An acceptor in a spherical valence band under uniaxial strain

The Luttinger parameters are γ₁ = 1 and γ₂ = γ₃ = 0.35. With spin-3/2 matrices J, in effective atomic units, H = 0.9375p² − 0.35(p·J)² − 0.25J_z² − 1/r. Enclose E, the lowest level with F_z = L_z + J_z = 3/2 and odd parity, in the 3D continuum.

Bounds are rounded outwards (lower ones down, upper ones up). Gaps and percentages come from the printed numbers.

The bands' inverse masses are 0.3 and 1.7. At p = 0 the states J_z = 3/2, 1/2, −1/2, −3/2 have energies −0.5625, −0.0625, −0.0625 and −0.5625, so the lowest edge is E₀ = −0.5625. The kinetic energy is ½p·Gp for a 12×12 matrix G, whose symmetric choice has eigenvalues −0.4 (×4), 1.35 (×6) and 2.75 (×2). The momenta commute, so 0.7iε_abc J_c can be added to G_ab for free, which makes them 0.3 (×10) and 4.5 (×2).

The kinetic energy is at least 0.15p², and the sector's lowest Coulomb level has n = 2, so E ≥ −1/(2·0.3·2²) − 0.5625 ≥ −0.9792. From above, the trial function r e^(−λr) with nℓ, m, spin = 2p, 0, 3/2 has ⟨H⟩ = 0.36λ² − 0.5λ − 0.5625, and λ = 0.69 gives E ≤ −0.7361.

To prove E ≥ ε, show that H − ε has no negative eigenvalue. For a share t of the kinetic energy, write H − ε = [t(p² + λ²)/2 − 1/r] + W. The bracket is diagonal in the Sturmians, which are Coulomb functions with the common exponent λ and ⟨1/r⟩ = 1. Its entries are tλn − 1, with n = radial nodes + ℓ + 1, so only the first few are negative. W is a sum of squares ‖Xψ‖². Projecting each Xψ on a few Sturmians can only lower it, and leaves a finite matrix (Bazley–Fox).

Now every square is projected on n ≤ N + 1 and ℓ ≤ max ℓ + 1. The upper bound is Rayleigh–Ritz's on n ≤ N, with its own λ, and both are checked in interval arithmetic.
N | max ℓ | functions | λ | t | lower | upper | gap/binding | seconds, given λ
2 | 1 | 2 | 1.5 | 0.28 | −0.890 | −0.753 | 0.48 | 0.06
3 | 2 | 4 | 1.4 | 0.298 | −0.8572 | −0.764 | 0.32 | 0.07
4 | 3 | 10 | 1.4 | 0.295 | −0.8517 | −0.8413 | 0.036 | 0.07
6 | 5 | 26 | 1.4 | 0.293 | −0.85010 | −0.8486 | 0.0052 | 0.07
8 | 6 | 46 | 1.4 | 0.29 | −0.849930 | −0.84968 | 8.7e-4 | 0.09
11 | 7 | 92 | 1.4 | 0.29 | −0.849873 | −0.849837 | 1.3e-4 | 0.1
15 | 8 | 148 | 1.4 | 0.29 | −0.8498579 | −0.8498504 | 2.6e-5 | 0.1
21 | 9 | 280 | 1.4 | 0.29 | −0.8498539 | −0.84985257 | 4.6e-6 | 0.3
29 | 11 | 496 | 1.4 | 0.29 | −0.84985299 | −0.84985271 | 9.7e-7 | 0.7
The binding energy obeys 0.28735271 ≤ E₀ − E ≤ 0.28735299, and relative gaps use its lower end. The earlier lower bound falls short of the best upper one by 45% (heaviest mass).

At N = 15 and ε = −0.8498579, W = ½p·(G − 0.29)p + diag(0.0031579, 0.5031579, 0.5031579, 0.0031579).

Keeping only the lowest angular momenta, at N = 15 and the same λ, with t searched afresh:
max ℓ | its weight in ψ at N = 29 (uncertified) | lower | upper
1 | 0.9068 | −0.888 | −0.765
3 | 0.0916 | −0.85043 | −0.8483
5 | 0.0016 | −0.849865 | −0.849830

The best Ritz function's moments (uncertified), with the first trial's in brackets, are ⟨1/r⟩ ≈ 0.663 (0.345), ⟨r⟩ ≈ 1.98 (3.62), ⟨p²⟩ ≈ 1.97 (0.476), ⟨J_z⟩ ≈ 1.39 (1.50) and ⟨J_z²⟩ ≈ 2.07 (2.25).

Varying the coefficient of J_z²:
coefficient of J_z² | E₀ | binding at least | at most
0 | 0 | 0.38362 | 0.38363
−0.125 | −9/32 | 0.31773 | 0.31775
−0.25 | −0.5625 | 0.28735 | 0.28736
−0.5 | −1.125 | 0.25868 | 0.25871
−1 | −2.25 | 0.23690 | 0.23693

The sector's lowest level of H + gJ_z² is concave in g, and its slope is the mean ⟨J_z²⟩. So the chords between lower bounds at ±g and E ≤ −0.84985271 enclose that mean.
g | lower at g | lower at −g | mean ≥ | ≤
0.07 | −0.70694623 | −0.99661547 | 2.041 | 2.097
0.007 | −0.83535880 | −0.86438477 | 2.0705 | 2.0761
0.0008 | −0.84819457 | −0.85151189 | 2.0726 | 2.0740